Free energy of the three-species Widom–Rowlinson gas on the king's-move lattice

The infinite king's-move lattice has a site at each integer (x,y). Bonds join sites that differ by (1,0), (0,1), (1,−1) or (1,1). Each site is empty (0, with n = 0) or holds a particle a, b or c (n = 1). cᵢⱼ is 1 for two particles of different species and otherwise 0. The Boltzmann weight has a factor (1 − cᵢⱼ) for each bond and (2/3)^nᵢ for each site. Bound κ = lim Z^(1/N), where Z sums these weights on a rectangle of N sites with free boundaries. The free energy per site is −kT ln κ.

Bounds are rounded outwards (lower ones down, upper ones up). Gaps and percentages come from the printed numbers.

Let λₙ and μₙ be the growth factors of Z per row on an open strip and on a cylinder, with rows of n sites. Building Z column by column instead uses a matrix S that is symmetric, because the weights are mirror symmetric. Rayleigh's principle for S, with half of a strip as trial vector, gives κ^(n−m) ≥ λₙ/λₘ for odd m < n, and tr Sⁿ gives κⁿ ≤ μₙ for even n (Calkin–Wilf).

Each growth factor is the top eigenvalue of a transfer matrix T. Rows equivalent under spatial symmetry, exchanging b with c or exchanging a with b form one class, as do those joined by a slash, which continue alike. Entry (i, j) sums the weights of all rows of class j that can follow one of class i. Rows that are forbidden, or that nothing can follow, are left out.

Strip of 1, on 0, a: 3T = [3 6; 3 2], so λ₁ = (5 + √73)/6 ≈ 2.2573.
Strip of 2, on 00, 0a, aa: 9T = [9 36 12; 9 12 4; 9 12 4] has the characteristic factor x² − 25x − 288, so λ₂ = (25 + √1777)/18 ≈ 3.7308. Closing it changes nothing, so μ₂ = λ₂.
Strip of 3, on 000, 00a, 0a0/0aa/a0a/aaa, a0b: 27T = [27 108 186 72; 27 72 62 24; 27 36 62 0; 27 36 0 12] maps (50, 27, 20, 14) to (8994, 4870, 3562, 2490), so 2490/14 ≤ 27λ₃ ≤ 4870/27. Numerically, λ₃ ≈ 6.6431.
Cylinder of 3, on 000, 00a/0aa/aaa: 27T = [27 294; 27 98], so μ₃ = (125 + √36793)/54 ≈ 5.8669.
Strip of 4, on 0000, 000a, 00a0/00aa, 0a0a/0aa0/0aaa/a00a/a0aa/aaaa, 0a0b/a0bb, a00b: 81T = [81 324 540 768 720 216; 81 216 360 256 240 72; 81 216 180 256 120 72; 81 108 180 256 0 0; 81 108 90 0 60 36; 81 108 180 0 120 36] maps (19, 10, 8, 6, 4, 5) to (17667, 9435, 7515, 5595, 3759, 4719), so 17667/19 ≤ 81λ₄ ≤ 4719/5. Numerically, λ₄ ≈ 11.571.
Cylinder of 4, on 0000, 000a, 00aa/0a0a/0aaa/aaaa, 0a0b: 81T = [81 648 984 432; 81 324 328 72; 81 216 328 0; 81 108 0 36] maps (54, 24, 20, 9) to (43494, 19358, 16118, 7290), so 43494/54 ≤ 81μ₄ ≤ 7290/9. Numerically, μ₄ ≈ 9.9529.

Each eigenvalue lies between a Rayleigh quotient and the largest ratio (Tv)ᵢ/vᵢ of a positive vector (Collatz–Wielandt), and what follows uses those enclosures unrounded, or the exact values. The table takes the best m, and gives the least gap so far in ln κ over the estimated entropy, Δ ≈ 0.69 per site.
n | m | κ ≥ | κ ≤ | gap/Δ | time
2 | 1 | 1.6527 | 1.9316 | 23% | <0.01 s
3 | 1 | 1.7154 | – | 17% | <0.01 s
4 | 3 | 1.7417 | 1.7762 | 2.8% | <0.01 s
5 | 3 | 1.7473 | – | 2.4% | <0.01 s
6 | 5 | 1.7497 | 1.7571 | 0.61% | 0.03 s
7 | 5 | 1.7502 | – | 0.57% | 0.03 s
8 | 7 | 1.7504 | 1.7526 | 0.18% | 0.9 s
9 | 7 | 1.7505 | – | 0.17% | 0.8 s

Parity matters here: λ₃/λ₂ = 1.781 exceeds κ.

Altogether 1.7505 ≤ κ ≤ 1.7526, so 0.5599 ≤ ln κ ≤ 0.5612. Averaging each interaction independently, like Pauling, gives κ ≈ 3 × (19/27)² × 361/729 = 0.73567, whose logarithm lies 126% of Δ below the lower bound.